Energy bounds for the spin-1 transverse-field Ising chain with bronze-mean bonds

An infinite chain has spins Sₙ of length 1 (ħ = 1). A bond of type A adds −SˣₙSˣₙ₊₁ to H, and one of type B adds −0.5 SˣₙSˣₙ₊₁. Each site adds −Sᶻₙ. The letters are those of the infinite word that A → AAAB, B → A generates. Bound the ground-state energy per site, e.

Bounds are rounded outwards (lower ones down, upper ones up). Gaps come from the printed bounds.

The word begins AAABAAABAAABAAAABAAABAAA. The letter counts transform by [[3, 1], [1, 0]], with leading eigenvalue (3 + √13)/2, so A and B have frequencies (1 + √13)/6 and (5 − √13)/6. Counting longer words in the substituted ones gives theirs likewise. Share each term equally among the windows of three spins that hold it. H is the sum of the windows' operators, so e is at least the mean of their lowest levels.

bonds | frequency | operator | lowest level
AA | (−2 + √13)/3 | −0.5 Sˣ₁Sˣ₂ − 0.5 Sˣ₂Sˣ₃ − (1/3) Sᶻ₁ − (1/3) Sᶻ₂ − (1/3) Sᶻ₃ | −1.2896
AB | (5 − √13)/6 | −0.5 Sˣ₁Sˣ₂ − 0.25 Sˣ₂Sˣ₃ − (1/3) Sᶻ₁ − (1/3) Sᶻ₂ − (1/3) Sᶻ₃ | −1.1552
BA | (5 − √13)/6 | −0.25 Sˣ₁Sˣ₂ − 0.5 Sˣ₂Sˣ₃ − (1/3) Sᶻ₁ − (1/3) Sᶻ₂ − (1/3) Sᶻ₃ | −1.1552

So e ≥ −1.2272.

On four spins equal shares give −1.2164. Shares may depend on the word, if they still add up along the chain. These optimized and rounded ones do better:

bonds | frequency | operator | lowest level
AAA | (−3 + √13)/2 | −0.26 Sˣ₁Sˣ₂ − 0.48 Sˣ₂Sˣ₃ − 0.26 Sˣ₃Sˣ₄ − 0.12 Sᶻ₁ − 0.38 Sᶻ₂ − 0.38 Sᶻ₃ − 0.12 Sᶻ₄ | −1.2623
AAB | (5 − √13)/6 | −0.26 Sˣ₁Sˣ₂ − 0.6 Sˣ₂Sˣ₃ − 0.16 Sˣ₃Sˣ₄ − 0.12 Sᶻ₁ − 0.44 Sᶻ₂ − 0.58 Sᶻ₃ − 0.08 Sᶻ₄ | −1.4205
ABA | (5 − √13)/6 | −0.14 Sˣ₁Sˣ₂ − 0.18 Sˣ₂Sˣ₃ − 0.14 Sˣ₃Sˣ₄ − 0.06 Sᶻ₁ − 0.22 Sᶻ₂ − 0.22 Sᶻ₃ − 0.06 Sᶻ₄ | −0.6461
BAA | (5 − √13)/6 | −0.16 Sˣ₁Sˣ₂ − 0.6 Sˣ₂Sˣ₃ − 0.26 Sˣ₃Sˣ₄ − 0.08 Sᶻ₁ − 0.58 Sᶻ₂ − 0.44 Sᶻ₃ − 0.12 Sᶻ₄ | −1.4205

So e ≥ −1.1927.

From above, cut the chain into blocks in symmetrized ground states, so that cut bonds average to zero. For example, open blocks have ground energies −2.136 for A, −2.032 for B, −4.538 for AAA, −4.375 for AAB and −4.338 for ABA. Optimized cuts give e ≤ −1.063 for blocks of up to 2 spins, −1.125 for 4, −1.141 for 6, −1.150 for 8 and −1.156 for 10. With up to six, the main blocks are AAA (65% of the spins) and AAAA (35%). After 6 substitutions A and B become blocks of 1549 and 469 spins that tile the chain with the frequencies of A and B. On them, matrix-product states of bond dimension 16 have energies of at most −1826.94 and −553.06, so the mean energy over the mean length gives e ≤ −1.179.

In the optimized lower bounds below, each window may pass to the next any operator on their common spins, which can beat the shares printed above. A gap is the distance to −1.179, as a fraction of |e| ≈ 1.179.

spins | words | equal shares | gap | optimized | gap | time
3 | 3 | −1.2272 | 4.1% | −1.205 | 2.2% | 0.1 s
4 | 4 | −1.2164 | 3.2% | −1.191 | 1.0% | 0.5 s

Hence −1.191 ≤ e ≤ −1.179. The lower bound comes from the optimized windows of four spins in this table, by a separate certificate that is not printed.